When do the charges 2 and −3 bind the state (1,1,1)?

An electron in ℝ³ has H = −½Δ − 2/r_A + 3/r_B in atomic units, with A and B fixed R apart. In ξ = (r_A+r_B)/R and η = (r_B−r_A)/R, that state has axial angular momentum m = 1, one node in ξ and one node in η. We enclose the critical distance R* beyond which its energy E is negative.

Bounds are rounded outwards (lower ones down, upper ones up). Gaps and percentages come from the printed bounds, and the last table's shares are rounded down.

Far apart it is A's n = 4 parabolic state with n₁ = 1 and n₂ = 1, and E ≈ −1/8 + 3/R, whose first two terms cancel at R = 24. By scaling, a level once bound stays so as R grows. At zero energy, 2r_Ar_B·H splits into X = −∂(ξ²−1)∂ + 1/(ξ²−1) + Rξ and Y = −∂(1−η²)∂ + 1/(1−η²) − 5Rη. The state is bound exactly when X's second eigenvalue α and Y's second β have α + β < 0.
Put κ² = 2R and x = κ(ξ−1). Expand in Laguerre functions, f = √x e^(−x/2) Σ cₖLₖ⁽¹⁾(x), whose squared norms go as the binomials C(k+1,1). X is the diagonal κ(2k+2) + κ²/2 + ¼, plus D†D with D = x d/dx + ½, minus 0.5κ/(x+2κ). D†D is a sum of squares, Σ ¼C(k+1,1)[k·cₖ₋₁ − (k+2)cₖ₊₁]². The last term is −1/4 plus more squares, since f²x/(x+2κ) is the minimum of (f−d)² + xd²/(2κ) over a second series d with coefficients dₖ. On series Σ (2l+1)uₗPₗ⁽¹⁾(η) of associated Legendre functions, Y has the form Σ C(l+1,2)[(2l+1)(l²+l−5R)uₗ² + 5R(l+2)(uₗ−uₗ₊₁)²]. Dropping squares lowers every eigenvalue, setting coefficients to zero raises it, and the negative pivots of Gaussian elimination count a form's negative eigenvalues. Forms are shown rounded, but their pivots come from the exact ones.

Take κ = 6.4, so R = 20.48, and drop the squares that reach k ≥ 4 or l ≥ 12. X − 47.5 leaves a tail ≥ 36.9 and
−14.22c₀² − 2.84c₁² + 34.14c₂² + 96.72c₃² + 0.25(2c₁)² + 0.5(c₀ − 3c₂)² + 0.75(2c₁ − 4c₃)² + 0.25(c₀ − d₀)² + 0.5(c₁ − d₁)² + 0.75(c₂ − d₂)² + (c₃ − d₃)² + 0.03906(d₀ − d₁)² + 0.1172(d₁ − d₂)² + 0.2344(d₂ − d₃)²,
with the pivots 0.289 (d₀), −13.7 (c₀), 0.651 (d₁), 1.28 (c₁), 1.07 (d₂), 39.0 (c₂), 1.18 (d₃), 80.3 (c₃), so α ≥ 47.5. Y + 47.5 leaves a tail ≥ 101 and this matrix:
l | diagonal | to l+1 | pivot
1 | 148.5 | −307.2 | 149
2 | 802.5 | −1229 | 167
3 | 2499 | −3072 | −6543
4 | 6075 | −6144 | 7517
5 | 12788 | −10752 | 7766
6 | 24434 | −17203 | 9547
7 | 43470 | −25805 | 12472
8 | 73134 | −36864 | 19743
9 | 117563 | −50688 | 48731
10 | 181913 | −67584 | 129189
11 | 184622 | – | 149266
With one negative pivot, β ≥ −47.5, so R* ≥ 20.48.

Take κ = 6.5, so R = 21.125, and zero the coefficients with k ≥ 4 or l ≥ 12. X − 49.3 leaves the form
−15.18c₀² − 4.35c₁² + 32.48c₂² + 95.3c₃² + 0.25(2c₁)² + 0.5(c₀ − 3c₂)² + 0.75(2c₁ − 4c₃)² + (3c₂)² + 1.25(4c₃)² + 0.25(c₀ − d₀)² + 0.5(c₁ − d₁)² + 0.75(c₂ − d₂)² + (c₃ − d₃)² + 0.03846(d₀ − d₁)² + 0.1154(d₁ − d₂)² + 0.2308(d₂ − d₃)² + 0.3846d₃²,
with the pivots 0.288 (d₀), −14.6 (c₀), 0.649 (d₁), −0.235 (c₁), 1.11 (d₂), 46.4 (c₂), 1.57 (d₃), 276 (c₃), so α < 49.3. Y + 49.3 leaves this matrix:
l | diagonal | to l+1 | pivot
1 | 153.9 | −316.9 | 154
2 | 829.5 | −1268 | 177
3 | 2575 | −3169 | −6499
4 | 6237 | −6338 | 7782
5 | 13085 | −11091 | 7923
6 | 24925 | −17745 | 9401
7 | 44226 | −26618 | 10731
8 | 74236 | −38025 | 8215
9 | 119102 | −52284 | −56903
10 | 183992 | −69713 | 232032
11 | 275213 | – | 254269
With 2 negative pivots, β < −49.3, so R* < 21.125.

With R tuned, longer cuts close in on R*:
Laguerre terms | Legendre terms | R* ≥ | R* < | gap/R* | time
3 | 3 | 9.50 | none | – | 10 ms
3 | 5 | 16.1 | 37.9 | 104% | 10 ms
3 | 7 | 17.9 | 22.1 | 20% | 20 ms
3 | 9 | 20.04 | 20.99 | 4.6% | 20 ms
4 | 11 | 20.863 | 20.880 | 0.081% | 20 ms
6 | 11 | 20.8751 | 20.8780 | 0.014% | 20 ms
6 | 13 | 20.87726 | 20.87752 | 0.0012% | 30 ms
9 | 13 | 20.877468 | 20.877484 | 7.7×10⁻⁵% | 40 ms
The estimate 24 was 15% too large.

Past 20.9, separation at E < 0 encloses the energy:
R | E | share of −1/8, at least | large-R series
23 | [−0.00825, −0.00824] | 6.5% | 0.00543
27 | [−0.0221, −0.0220] | 17% | −0.0139
33 | [−0.0384, −0.0383] | 30% | −0.0341
42 | [−0.0555, −0.0554] | 44% | −0.0536
63 | [−0.0779, −0.0778] | 62% | −0.0774
100 | [−0.0952, −0.0951] | 76% | −0.0950